Testing the largest local energy for a sech-type well in four-dimensional hyperbolic space

(a) A particle in four-dimensional hyperbolic space of curvature −1 has H = −∇² + V with V = −60 sech²r − 6 sech⁴r − 4 sech⁶r (ħ²/2m = 1), where r is the distance from a fixed point. E₀ is its lowest energy. The ground state has no node, so work among radial states. Here ∇²ψ = ψ″ + 3ψ′ coth r, with weight sinh³r. Put y = sech²r ∈ (0, 1], so that y′ = −2y tanh r, tanh²r = 1 − y and V = −60y − 6y² − 4y³. Let φ > 0 have −φ′/φ = W, where W = (2 + 3y/2) tanh r. Prove or refute the claim E₀ ≤ sup Hφ/φ.
(b) As in (a), with V = −60 sech²r − 6 sech⁴r − 10 sech⁶r (which becomes −60y − 6y² − 10y³).
(c) As in (a), with V = −60 sech²r − 6 sech⁴r − 16 sech⁶r (which becomes −60y − 6y² − 16y³).

Bounds are rounded outwards (lower ones down, upper ones up). Gaps and percentages come from the rounded numbers as printed.

(a) The local energy is U = Hφ/φ = V + div W − W², where div W = W′ + 3W coth r. Here
  div W = 6 + 7y/2 + 9y²/2 and W² = 4 + 2y − 15y²/4 − 9y³/4
  U = 2 − 117y/2 + 9y²/4 − 7y³/4
  2 − U = 117y/2 − 9y²/4 + 7y³/4 = (7/4)y(y − 9/14)² + 6471y/112 ≥ 0
so sup U ≤ 2. As W → 2 as r → ∞, φ is normalizable and its energy is an average of U, and the claim is true.

The other half of Barta's inequality, E₀ ≥ inf U, holds for any other W too, and needs no decay. With W = a tanh r, U = 3a − a² + (a² + a − 60)y − 6y² − 4y³, and inf U is largest near a = 7.88. For W = (39/5) tanh r,
  div W = 117/5 + 39y/5 and W² = 1521/25 − 1521y/25
  U = −936/25 + 216y/25 − 6y² − 4y³
  U + 194/5 = 34/25 + 216y/25 − 6y² − 4y³ = (1 − y)(34/25 + 10y + 4y²) ≥ 0
so E₀ ≥ −194/5 = −38.8.

Upper bound. The state ψ = (sech r)^a has ⟨yⁿ⁺¹⟩/⟨yⁿ⟩ = (2a + 2n − 3)/(2a + 2n + 1), and kinetic energy 4a²/(2a + 1). So ⟨H⟩ = 4a²/(2a + 1) − 60(2a − 3)/(2a + 1) − 6(2a − 1)(2a − 3)/((2a + 1)(2a + 3)) − 4(2a − 1)(2a − 3)/((2a + 3)(2a + 5)), which has a minimum near a = 8.15, and a = 8 gives E₀ ≤ 256/17 − 780/17 − 1170/323 − 260/133 = −82302/2261 < −36.400.

So −38.800 ≤ E₀ ≤ −36.400, a gap of 7.1% of the zero-point energy (33.6). Numerically (uncertified) E₀ ≈ −36.4086. On the same scale the lower bound misses it by 7.1%, and the upper bounds 2.000 and −36.400 by 114% and 0.026%.

(b) Here
  div W = 6 + 7y/2 + 9y²/2 and W² = 4 + 2y − 15y²/4 − 9y³/4
  U = 2 − 117y/2 + 9y²/4 − 31y³/4
  2 − U = 117y/2 − 9y²/4 + 31y³/4 = (31/4)y(y − 9/62)² + 28935y/496 ≥ 0
so sup U ≤ 2. As W → 2 as r → ∞, φ is normalizable and its energy is an average of U, and the claim is true.

With W = ay tanh r, U = (a − 60)y + (−a² + 3a − 6)y² + (a² − 10)y³, and inf U is largest near a = 10.1. For W = 10y tanh r,
  div W = 10y + 30y² and W² = 100y² − 100y³
  U = −50y − 76y² + 90y³
  U + 213/5 = 213/5 − 50y − 76y² + 90y³ = (y − 4/5)²(59 + 90y) + 9(y − 11/15)² ≥ 0
so E₀ ≥ −213/5 = −42.6.

Upper bound. The state ψ = (sech r)^a has ⟨yⁿ⁺¹⟩/⟨yⁿ⟩ = (2a + 2n − 3)/(2a + 2n + 1), and kinetic energy 4a²/(2a + 1). So ⟨H⟩ = 4a²/(2a + 1) − 60(2a − 3)/(2a + 1) − 6(2a − 1)(2a − 3)/((2a + 1)(2a + 3)) − 10(2a − 1)(2a − 3)/((2a + 3)(2a + 5)), which has a minimum near a = 8.72, and a = 9 gives E₀ ≤ 324/19 − 900/19 − 510/133 − 850/161 < −39.429.

So −42.600 ≤ E₀ ≤ −39.429, a gap of 8.7% of the zero-point energy (36.5). Numerically (uncertified) E₀ ≈ −39.4523. On the same scale the lower bound misses it by 8.6%, and the upper bounds 2.000 and −39.429 by 114% and 0.064%.

(c) Here
  div W = 6 + 7y/2 + 9y²/2 and W² = 4 + 2y − 15y²/4 − 9y³/4
  U = 2 − 117y/2 + 9y²/4 − 55y³/4
  2 − U = 117y/2 − 9y²/4 + 55y³/4 = (9/416)y(y − 52)² + 5711y³/416 ≥ 0
so sup U ≤ 2. As W → 2 as r → ∞, φ is normalizable and its energy is an average of U, and the claim is true.

With W = (a + by) tanh r, U = 3a − a² + (a² − 2ab + a + b − 60)y + (2ab − b² + 3b − 6)y² + (b² − 16)y³, and inf U is largest near a = 7.74 and b = 2.10. For W = (77/10 + 32y/15) tanh r,
  div W = 231/10 + 59y/6 + 32y²/5 and W² = 5929/100 − 7931y/300 − 6368y²/225 − 1024y³/225
  U = −3619/100 − 2373y/100 + 6458y²/225 − 2576y³/225
  U + 1707/40 = (y − 3/4)²(2594/225 − 2576y/225) + y/300 ≥ 0
so E₀ ≥ −1707/40 = −42.675.

Upper bound. The state ψ = (sech r)^a has ⟨yⁿ⁺¹⟩/⟨yⁿ⟩ = (2a + 2n − 3)/(2a + 2n + 1), and kinetic energy 4a²/(2a + 1). So ⟨H⟩ = 4a²/(2a + 1) − 60(2a − 3)/(2a + 1) − 6(2a − 1)(2a − 3)/((2a + 1)(2a + 3)) − 16(2a − 1)(2a − 3)/((2a + 3)(2a + 5)), which has a minimum near a = 9.28, and a = 9 gives E₀ ≤ 324/19 − 900/19 − 510/133 − 1360/161 < −42.597.

So −42.675 ≤ E₀ ≤ −42.597, a gap of 0.20% of the zero-point energy (39.4). Numerically (uncertified) E₀ ≈ −42.6253. On the same scale the lower bound misses it by 0.13%, and the upper bounds 2.000 and −42.597 by 113% and 0.072%.